The dipole moment μ_z of HCCNa from density matrices under an energy cap

HCCNa is linear, in the order H–C–C′–Na along z. It has C–H = 1.08 Å, C–C′ = 1.23 Å and C′–Na = 2.21 Å. Ĥ is the Coulomb Hamiltonian of 10 electrons (14 more are frozen) in 9 orbitals: 6σ² 7σ² 8σ² 2π⁴ of Hartree–Fock (RHF) in cc-pVDZ, and the span of their 4 most occupied MP2 natural virtuals. Its rounded integrals define a finite-basis problem, not the continuum one. Energies are in mEh, with totals counted from E(RHF) = −238.098 Eh. The Fock levels are 6σ −911 (48% on C), 7σ −634 (56% on C), 8σ −379 (78% on C′), 2π −298 (53% on C), 3π 404 (53% on C′), 9σ 532 and 10σ 851 (50% on C). Percentages are uncertified weights of orbitals on atoms and, below, of vectors in excitations i → a of the RHF determinant (only the largest are listed).

ψ is the lowest of 1436 ¹A₁ states (in C₂v), and A is the dipole moment μ_z, Σqz over all charges q, about the centre of nuclear charge (in D). Operators are projected on these states. Enclose ⟨A⟩ in ψ by semidefinite programs over the 570 elements of the one- and two-electron density matrices, given the electron number N, the spin S and an upper bound U on the energy. Bounds are rounded outwards. Widths are taken from the printed bounds; other table entries, intermediate steps and diagnostics use unrounded values.

The one-electron matrix of A has the rounded eigenvalues −1.82, 1.44, 2.78 (×2), 4.89, 8.33, 8.97 (×2), 12.87, and the frozen electrons add −53.38. Filling the unrounded ones from either end with 5 pairs gives A₋ = −33.3 ≤ A ≤ A₊ = 34.7. Shell by shell, RHF gives −53.376 (frozen electrons) + 2×6.496 (6σ) + 2×10.909 (7σ) + 2×1.166 (8σ) + 4×6.036 (2π) ≈ 7.91. Every state has ⟨O†O⟩ ≥ 0 for O ~ aa (D), a†a† (Q) and a†a (G), and ⟨O†O + OO†⟩ ≥ 0 for aaa (T1) and a†aa (T2). For O ~ a†a that keep its spin and spatial symmetry, the eigenstate ψ also obeys 12 Brillouin equations ⟨[Ĥ, O]⟩ = 0 (B) and, being the lowest, stability, ⟨[O†, [Ĥ, O]]⟩ ≥ 0 (St). So ⟨A⟩ lies between the extremes of A over all density matrices that pass these tests and have ⟨Ĥ⟩ ≤ U; no gap is needed. With U = −116.48, from full CI, verified dual solutions give these intervals, whose widths are in units of 0.159, the distance from RHF's 7.911 to the uncertified true 7.752:
conditions | largest block | seconds | energy ≥ | ⟨A⟩ | width
D and occupations ≤ 2 | 21 | 0.81 | −4743 | [−22.1, 32.4] | 340
DQ | 21 | 1.0 | −825 | [−9.0, 16.4] | 160
DQG | 33 | 2.8 | −134 | [5.7, 9.7] | 25
DQG + B | 33 | 2.5 | −134 | [7.1, 8.3] | 7.5
DQG + T1 + T2 | 245 | 94 | −117.28 | [7.33, 8.17] | 5.3
DQG + T1 + T2 + B | 245 | 94 | −117.28 | [7.65, 7.85] | 1.3

B removes 70% of the DQG width. It cannot raise the energy bound, since the relaxed set is closed under orbital rotations. T1 and T2 take the distance from that bound to U from 17.52 to 0.8, for which a square-root law predicts a width of 4×√(0.8/17.52) ≈ 0.85; it is 0.84. Keeping occupations between 0 and 2, DQG + B gives [7.0, 8.4] without D, [6.7, 8.7] without Q and [−7.0, 13.6] without G.

On states of this N and S, with the squares O†O sorted by O's spin, the DQG certificates read, with rounded multipliers, A − 5.7 ⪰ 0.0568(U − Ĥ) + squares, whose mean in ψ includes 68% from singlet G, 14% from triplet G and 8.1% from singlet Q; and 9.7 − A ⪰ 0.0556(U − Ĥ) + squares, whose mean in ψ includes 64% from singlet G, 15% from triplet G and 8.4% from singlet Q. DQG's extreme one-electron density matrices (uncertified) differ most in:
element | of A | at the minimum | in ψ | at the maximum
8σ–9σ | 1.46 | −0.132 | −0.024 | 0.073
2π–3π | 3.09 | −0.106 | −0.008 | 0.095
7σ–10σ | 1.75 | −0.059 | −0.005 | 0.032
8σ–10σ | 1.91 | −0.033 | 0.009 | 0.057
The minimum has |⟨[Ĥ, O]⟩| = 200 for the rotation of 2π into 3π, and a violated doublet T2 condition, led by a†(2π) a(2π) a(3π). The maximum has |⟨[Ĥ, O]⟩| = 200 for the rotation of 2π into 3π, and a violated doublet T2 condition, led by a†(2π) a(2π) a(3π).

Looser caps give these intervals, beside the extremes over genuine states under the same cap:
cap U | all ¹A₁ states (uncertified) | DQG | DQG + B | DQG + B + St
none | – | [−33.3, 34.7] | [−30.6, 30.2] | [−10.6, 18.7]
0 (RHF) | [2.6, 12.7] | [2.2, 13.1] | [5.5, 9.7] | [5.5, 9.7]
−107.7 (CISD) | [6.4, 9.1] | [5.2, 10.1] | [6.9, 8.5] | [6.9, 8.5]
−116.48 (full CI) | [7.717, 7.788] | [5.7, 9.7] | [7.1, 8.3] | [7.1, 8.3]

Under the RHF and CISD caps, DQG + B gives a narrower interval than perfect knowledge of which density matrices belong to states would. With no cap, B and St leave 43% of DQG's interval, and B alone 89%. The RHF value, 7.911, is first excluded by DQG + T1 + T2 + B, and that proves that correlation in this space lowers ⟨A⟩ by 0.06 to 0.27 D. ⟨A⟩ is positive, as DQG is the first to prove, so that the H end is the negative one.